A spin-6 Bose gas with collision energies 0, 1, 5, 5, 8, 9, 9: bounds for all particle numbers

N bosons of spin f = 6 share one spatial mode, so each has 13 states. With n_F the number of pairs of total spin F = 0, 2, 4, 6, 8, 10, 12,
H = n₂ + 5 n₄ + 5 n₆ + 8 n₈ + 9 n₁₀ + 9 n₁₂.
Bound the ground-state energy E_N for every N, and the energy per pair e = lim 2E_N/N².

Bounds are rounded outwards (lower ones down, upper ones up), and the certificate's constant and x_F terms down. Gaps and percentages come from the printed numbers.

The energy per pair is linear in the fractions x_F of pairs with each F, and any condensate bounds it from above. In one Zeeman state the x_F are squared Clebsch–Gordan coefficients, and the energies are about 9 for |6⟩, 9 for |5⟩, 8.662 for |4⟩, 7.779 for |3⟩, 7.481 for |2⟩, 6.759 for |1⟩ and 6.531 for |0⟩. The lowest has x = (1/13, 14/143, 252/2431, 400/3553, 350/2717, 15876/96577, 30492/96577). Among all superpositions of two Zeeman states, the following have the two lowest interior minima. The state √p |6⟩ + √(1 − p) |−6⟩ has 9 p² + 9 (1 − p)² + (136180/29393) p(1 − p), which is 332627/58786 ≤ 5.6583 at p = 1/2. The state √p |1⟩ + √(1 − p) |−1⟩ has at most 6.75913 p² + 6.75913 (1 − p)² + 11.10583 p(1 − p), which is at most 6.1561 at p = 1/2. A search over all 13 amplitudes finds nothing below the best of these, so e ≤ 5.6583, with x ≈ (0.07692, 0.24176, 0.14399, 0.03406, 0.00318, 0.00009, 0.50000).

For k = 1, …, 12, the rank-k multipole's square, N + 2 Σ R_k(F) n_F with the 6j symbol R_k(F) = 13{6 6 F; 6 6 k}, isn't negative. So G_k = Σ R_k(F) x_F ≥ −1/(N − 1), which tends to 0. Minimizing over the x_F under such conditions bounds e from below. Start from e ≥ 0 at x₀ = 1, and each time impose the violated one that gains most. Only the closest runners-up are named, and bounds come from the unrounded minima.
1. G₁ = (−42 x₀ − 39 x₂ − 32 x₄ − 21 x₆ − 6 x₈ + 13 x₁₀ + 36 x₁₂)/42 is −1 there. Imposing G₁ ≥ 0 gives e ≥ 4.8461, at x₀ = 6/13 and x₁₂ = 7/13. In its place, G₃ (which was −1.0) would give 3.2716, G₅ (which was −1.0) would give 1.7977 and G₁₁ (which was −1.0) would give 1.0000.
2. G₃ = (−308 x₀ − 184 x₂ + 19 x₄ + 140 x₆ + 58 x₈ − 132 x₁₀ + 121 x₁₂)/308 is −0.25 there. Imposing G₃ ≥ 0 gives e ≥ 5.3706, at x₂ ≈ 0.403, x₆ ≈ 0.101 and x₁₂ ≈ 0.496. In its place, G₅ (which was −0.41) would give 5.1899, G₁₁ (which was −0.46) would give 5.1599 and G₇ (which was −0.46) would give 5.0743.
3. G₅ = (−5236 x₀ − 578 x₂ + 2320 x₄ − 903 x₆ − 930 x₈ + 1749 x₁₀ + 484 x₁₂)/5236 is −0.0161 there. Imposing G₅ ≥ 0 gives e ≥ 5.4182, at x₂ ≈ 0.393, x₄ ≈ 0.026, x₆ ≈ 0.083 and x₁₂ ≈ 0.498. In its place, G₈ (which was −0.23) would give 5.4075.
4. G₈ = (49742 x₀ − 23902 x₂ + 17461 x₄ − 16485 x₆ + 18657 x₈ + 6193 x₁₀ + 121 x₁₂)/49742 is −0.206 there. Imposing G₈ ≥ 0 gives e ≥ 5.6487, at x₀ ≈ 0.077, x₂ ≈ 0.243, x₄ ≈ 0.143, x₆ ≈ 0.036 and x₁₂ ≈ 0.501. In its place, G₁₀ (which was −0.11) would give 5.6487.
All 12 now hold. As Σ x_F = 1,
x₂ + 5 x₄ + 5 x₆ + 8 x₈ + 9 x₁₀ + 9 x₁₂ ≥ 5.6487 + 2.4921 G₁ + 2.7203 G₃ + 1.5556 G₅ + 1.1193 G₈ + 2.05152 x₈ + 3.0868 x₁₀,
so for every N, 5.6487 N(N − 1) − 7.8873 N ≤ 2E_N ≤ (332627/58786) N(N − 1). This certificate is rounded.

Unrounded, the best condensate has, for k ≤ 8, G₁ = 0, G₂ ≈ 0.63, G₃ = 0, G₄ ≈ 0.21, G₅ = 0, G₆ ≈ 0.034, G₇ = 0, G₈ ≈ 0.0024. With its energy rounded up to 5.6583, the excess of 0.0096 over 5.6487 comes from the certificate's terms (multiplier times value in the unrounded state), led by 2.05152·0.00318 for x₈ (68%), 1.1193·0.00243 for G₈ (28%) and 3.0868·9.32×10⁻⁵ for x₁₀ (3%). The other 1% is rounding.

Any q of the bosons have at least the q-particle ground energy, so that energy per pair also bounds e. It can be taken for the plain H, or after subtracting the best multiples of the G_k.
q | levels | e ≥, plain | e ≥, with G_k | gap | time
2 | 7 | 0.0000 | 5.6487 | 0.58% | 1 ms
3 | 25 | 3.7734 | 5.6494 | 0.54% | 0.3 s
4 | 86 | 3.7734 | 5.6528 | 0.33% | 0.8 s
6 | 676 | 4.5477 | 5.6548 | 0.21% | 3 s
Gaps are shares of 95/13 − 5.6583, the gain over the mean pair energy. So 5.6548 ≤ e ≤ 5.6583, with the lower bound from the row q = 6, whose own certificate isn't printed. With the energy capped at that upper bound, the linear program proves that the optimal condensate has 0.075 ≤ x₀ and a spin per boson, √(42 G₁), of at most 0.33.

At finite N, the bounds on E_N are:
N | ≥ (same certificate) | ≥ (linear program at this N) | ≤ (diagonalization) | ≤ (condensate)
4 | 18.1 | 21.2 | 22.7 | 34.0
5 | 36.7 | 39.8 | 45.5 | 56.6
6 | 61.0 | 63.9 | 68.3 | 84.9
8 | 126.6 | 128.4 | 136.5 | 158.5
9 | 167.8 | 168.8 | 181.8 | 203.7